Choosing moments to bound the energy of an acyclic C₁₂H₁₄ non-Kekulé diradical in the Pariser–Parr–Pople model

The molecule is C₁₂H₁₄, with the SMILES [CH2]C([CH2])=CC(C=C)=C(C=C)C=C. Its 12 carbons, numbered in that order, have one π orbital each, and the 11 bonds are 1–2–3, 4–5–6–7, 8–9–10, 11–12, 2–4, 5–8 and 8–11. The Hamiltonian is H = −t Σ hᵢⱼ + U Σ nᵢ↑nᵢ↓ + Σ Vᵢⱼ(nᵢ − 1)(nⱼ − 1), where hᵢⱼ = Σσ (c†ᵢσ cⱼσ + h.c.) hops along a bond. Here t = 2.4 eV and U = 11.26 eV. The geometry is idealized as flat, with bonds of 1.4 Å and 120° angles; 1–2–4–5, 2–4–5–8, 4–5–6–7, 4–5–8–11, 5–8–9–10 and 5–8–11–12 are trans. The last sum has each pair of atoms once. At r Å apart, Vᵢⱼ is Ohno's form U/√(1 + (Ur/14.4)²) rounded to 0.01 eV, which at the shortest distances gives 7.59 eV at 1.40 Å, 5.25 eV at 2.425 Å and 4.68 eV at 2.80 Å.

E₀ is the lowest energy of this finite lattice model with 12 π electrons. Which of 11 families of constraints raise a lower bound on it most cheaply?

Bounds are rounded outwards (lower ones down, upper ones up). Unless stated otherwise, gaps and percentages come from the printed numbers.

The Hückel levels are ±5.294, ±4.157, ±3.210, ±2.400, ±1.409 and 0 (twice) eV, so 12 free electrons leave an open shell, with two in the two orbitals at 0 eV, at a total of −32.94 eV. With the interaction, the best determinant found, with Sᶻ = 1, gives E₀ ≤ −21.909 eV, and a Lanczos vector of spin 1 over 853,776 determinants gives E₀ ≤ −23.316 eV. Their difference, 1.407 eV, serves as the correlation energy.

A ground state makes the matrix ⟨A†B⟩ positive semidefinite for A, B in any list of operators, and has ⟨A†(Σnᵢ − 12)⟩ = 0, so the least ⟨H⟩ under these conditions is a lower bound. The first list has 1, cᵢσ, nᵢ, nᵢ↑nᵢ↓, cᵢ↑cᵢ↓, the spins Sᵢ and their adjoints. Averaging over spin rotations and particle–hole conjugation leaves 311 unknown moments, and the bound is −32.941 eV, which up to rounding is no better than dropping the interaction. No state has the optimal moments found. They make atom 6 empty, single and double with probabilities p₀ = 0.000, p₁ = 1.000 and p₂ = 0.000, for which Cauchy–Schwarz limits √(⟨h₅₆⟩² + ⟨h₆₇⟩²) to √(8p₁)(√p₀ + √p₂) = 0.00, yet they have √(0.843² + 1.804²) = 1.99.

At atom 2 the equations of motion are
  [c₂↑, H] = −2.4c₁↑ − 2.4c₃↑ − 2.4c₄↑ + 11.26n₂↓c₂↑ + φc₂↑,
  [n₂↓c₂↑, H] = 11.26n₂↓c₂↑ + φn₂↓c₂↑ − 2.4(n₂↓c₁↑ − S⁻₂c₁↓ + c†₁↓c₂↑c₂↓) − 2.4(n₂↓c₃↑ − S⁻₂c₃↓ + c†₃↓c₂↑c₂↓) − 2.4(n₂↓c₄↑ − S⁻₂c₄↓ + c†₄↓c₂↑c₂↓),
where φ = 7.59(n₁ − 1) + 7.59(n₃ − 1) + 7.59(n₄ − 1) + 5.25(n₅ − 1) + … is the potential of the other atoms.
They suggest some of these 11 candidates, each taken together with adjoints, spin-rotated images and i ↔ j:
- Hubbard operators: nᵢ↓cᵢ↑ on the 12 atoms
- spin-flip hops: c†ᵢ↑cⱼ↓ on the 11 bonds
- singlet pairs: cᵢ↑cⱼ↓ − cᵢ↓cⱼ↑ on the 11 bonds
- spin-dressed electrons: Sᶻᵢcⱼ↑ + S⁻ᵢcⱼ↓ on the 11 bonds
- charge-dressed electrons: nᵢcⱼ↑ on the 11 bonds
- pair-dressed holes: c†ⱼ↓cᵢ↑cᵢ↓ on the 11 bonds
- electron triples: cᵢ↑cᵢ↓cⱼ↑ on the 11 bonds
- assisted hops: Σσ (nᵢ,−σ − ½)c†ᵢσ cⱼσ on the 11 bonds
- distant charge dressings: nᵢcₖ↑ on the 13 pairs i, k two bonds apart
- distant pair dressings: c†ₖ↓cᵢ↑cᵢ↓ on the 13 pairs i, k two bonds apart
- three-site density matrices: ρ ⪰ 0 on the 13 connected triples

Each round tries every candidate left. The table gives the share of the remaining gap that it closes, and in brackets the moments that it adds. Of those that close at least 2% and a third of the round's largest share, the best per added moment is kept. A row ends when its family is kept. We stop after six rounds. Figures for sets whose bounds aren't printed use unrounded values.

candidate | round 1 | round 2 | round 3 | round 4 | round 5 | round 6
Hubbard operators | 56% (97) | 33% (97)
spin-flip hops | 9% (110) | 32% (110) | 4% (110) | 2% (97) | 0% (97) | 1% (97)
singlet pairs | 35% (55)
spin-dressed electrons | 0% (218) | 46% (218) | 20% (317) | 27% (472) | 32% (650)
charge-dressed electrons | 45% (218) | 16% (218) | 37% (317)
pair-dressed holes | 37% (194) | 17% (194) | 3% (304) | 19% (485) | 18% (663) | 23% (831)
electron triples | 0% (134) | 1% (134) | 4% (123) | 1% (110) | 0.4% (110) | 0.4% (110)
assisted hops | 33% (645) | 0.3% (645) | 0.2% (634) | 0.2% (569) | <0.1% (513) | 0.1% (513)
distant charge dressings | 0% (273) | 4% (273) | 26% (397) | 39% (594)
distant pair dressings | 0% (296) | 0.3% (296) | 8% (420) | 6% (652) | 14% (949) | 6% (1127)
three-site density matrices | 58% (479) | 46% (466) | 32% (429) | 17% (364) | 10% (338) | 11% (286)

round | added | moments | largest block | seconds for the kept set | E₀ ≥ | gap/correlation energy
1 | singlet pairs | 366 | 23 | 0.2 | −29.616 | 448%
2 | Hubbard operators | 463 | 24 | 0.1 | −27.534 | 300%
3 | charge-dressed electrons | 780 | 46 | 0.5 | −25.975 | 189%
4 | distant charge dressings | 1374 | 72 | 1.8 | −24.933 | 115%
5 | spin-dressed electrons | 2024 | 94 | 5.2 | −24.416 | 78%
6 | three-site density matrices | 2310 | 94 | 9.6 | −24.295 | 70%

The spin-dressed electrons work together with the singlet pairs: they raise the bound by under 0.001 eV in round 1, but by 2.885 eV in round 2. Once the singlet pairs are in, the gain from charge-dressed electrons falls from 4.331 eV to 1.006 eV. Leaving one family out of the final set multiplies its gap by 1.00 (singlet pairs), 1.29 (Hubbard operators), 2.00 (charge-dressed electrons), 1.72 (distant charge dressings), 1.49 (spin-dressed electrons) and 1.12 (three-site density matrices).

Here are some uncertified moments of the optima found, beside the trial state's. Some spin correlations are left out.

moment | round 1 | round 2 | round 6 | trial state
⟨n₁↑n₁↓⟩ | 0.055 | 0.070 | 0.102 | 0.102
⟨n₂↑n₂↓⟩ | 0.120 | 0.211 | 0.208 | 0.203
⟨n₃↑n₃↓⟩ | 0.056 | 0.077 | 0.107 | 0.105
⟨n₄↑n₄↓⟩ | 0.074 | 0.164 | 0.158 | 0.161
⟨n₅↑n₅↓⟩ | 0.102 | 0.215 | 0.204 | 0.198
⟨n₆↑n₆↓⟩ | 0.141 | 0.197 | 0.187 | 0.181
⟨n₇↑n₇↓⟩ | 0.125 | 0.148 | 0.165 | 0.158
⟨h₁₂⟩ | 1.185 | 1.174 | 1.169 | 1.177
⟨h₂₃⟩ | 1.206 | 1.201 | 1.179 | 1.196
⟨h₂₄⟩ | 1.031 | 0.979 | 0.902 | 0.825
⟨h₄₅⟩ | 1.242 | 1.251 | 1.249 | 1.281
⟨h₅₆⟩ | 1.046 | 0.915 | 0.808 | 0.729
⟨h₅₈⟩ | 0.939 | 0.980 | 1.010 | 0.963
⟨h₆₇⟩ | 1.673 | 1.674 | 1.696 | 1.722
⟨S₁·S₂⟩ | – | – | −0.226 | −0.239
⟨S₂·S₃⟩ | – | – | −0.228 | −0.243
⟨S₂·S₄⟩ | – | – | −0.135 | −0.117
⟨S₄·S₅⟩ | – | – | −0.251 | −0.261
⟨S₅·S₆⟩ | – | – | −0.098 | −0.083
⟨S₅·S₈⟩ | – | – | −0.161 | −0.155

With the multipliers checked in interval arithmetic, the families kept give −24.295 ≤ E₀ ≤ −23.316 eV. For the plain Hubbard model on the same graph, in units of t, here is the bracket with the first list and Hubbard operators, and the share of it that one more family closes.

model | Hubbard, U = 1t | Hubbard, U = 2t | Hubbard, U = 4t
E₀ ≤ | −11.174 | −9.108 | −6.258
E₀ ≥ | −11.500 | −9.764 | −7.332
spin-flip hops | 0% | 0% | 0%
singlet pairs | 0% | 0% | 0%
spin-dressed electrons | 62% | 60% | 57%
charge-dressed electrons | 16% | 18% | 19%
pair-dressed holes | 12% | 10% | 8%
electron triples | 0% | 0% | 0%
assisted hops | 0% | 0% | 0%
distant charge dressings | 17% | 11% | 5%
distant pair dressings | 11% | 6% | 2%
three-site density matrices | 28% | 32% | 38%